Casimir inequalities for the spin-(3/2, ½) Heisenberg bond-alternating chain

Each cell n ∈ ℤ has spins aₙ and bₙ of lengths 3/2 and ½ (ħ = 1), and

H = Σₙ [2 aₙ·bₙ + bₙ·aₙ₊₁].

Bound the ground-state energy per cell, e, in exact rationals by adding angular momenta.

Bounds and percentage ranges are rounded outwards (lower ends down, upper ends up). The gap and percentages come from the printed bounds.

Averaged over n, let x = ⟨aₙ·bₙ⟩ and y = ⟨bₙ·aₙ₊₁⟩, so that e = 2x + y. A block here is two groups of spins, with one coupling inside each and one between them. The pairs in a group of total length A add up to [A(A + 1) − Σs(s + 1)]/2, and groups of lengths A ≥ B have a scalar product in [−B(A + 1), AB]. A block's lowest level is a linear inequality on the means, and a linear program combines these.

Single bonds give x ≥ −5/4 and y ≥ −5/4, so e ≥ −5/2 − 5/4 = −15/4 = −3.75.

Blocks of three spins:
- b₁·(a₁ + a₂) ≥ −½×(3 + 1), so x + y ≥ −2 (the last optimum had −5/2).
Then e = x + (x + y) ≥ −5/4 − 2 = −13/4 = −3.25. An optimal point is x = −5/4, y = −3/4. Such blocks of four, five or six gain nothing in x and y alone.

All two-group blocks of up to six among seven consecutive spins (ordered a₁, b₁, a₂, …), with 12 unknowns, stay at −13/4.

From above, take products of blocks in which two groups at full length are coupled to their least total spin. The projection theorem gives the moments, and a bond between blocks has their product. Periods of 1, 2, 3 and 4 cells were searched.
- Single spins, repeated every cell: point a₁ up and b₁ down. Then x = −3/4 and y = −3/4, so e ≤ −9/4 = −2.25.
- Pairs, repeated every cell: couple a₁ with b₁ to total spin 1, pointing up, so that ⟨a₁·b₁⟩ = −5/4, ⟨aᶻ₁⟩ = 5/4 and ⟨bᶻ₁⟩ = −1/4. Then x = −5/4 and y = −5/16, so e ≤ −45/16 = −2.8125.
- Up to five spins: nothing lower was found.

Numerically, locally translation-invariant density matrices on 8 spins certify e ≥ −3.05200 (2 s for the best cluster tried), and a matrix-product state of bond dimension 16 certifies e ≤ −3.05144 (0.7 s). The gap between the rational bounds −13/4 and −45/16 is 0.438, about 14% of |e| ≈ 3.05144. By the numerical bounds, the rational lower bound's own error is 45 to 46% of that gap.

The matrix-product state has x = −1.149 and y = −0.754 (uncertified). Its excess over −13/4 is the sum of each inequality's slack times its multiplier:

inequality | slack | multiplier | product
x ≥ −5/4 | 0.101 | 1 | 0.101
x + y ≥ −2 | 0.097 | 1 | 0.097

These products, from the rounded means, add up to 0.198.

With coupling J on the y bonds, e = 2x + Jy. The inequalities above give:

J | optimal x, y | e ≥
0 to 2 | −5/4, −3/4 | −5/2 − (3/4)J
2 to 8 | −3/4, −5/4 | −3/2 − (5/4)J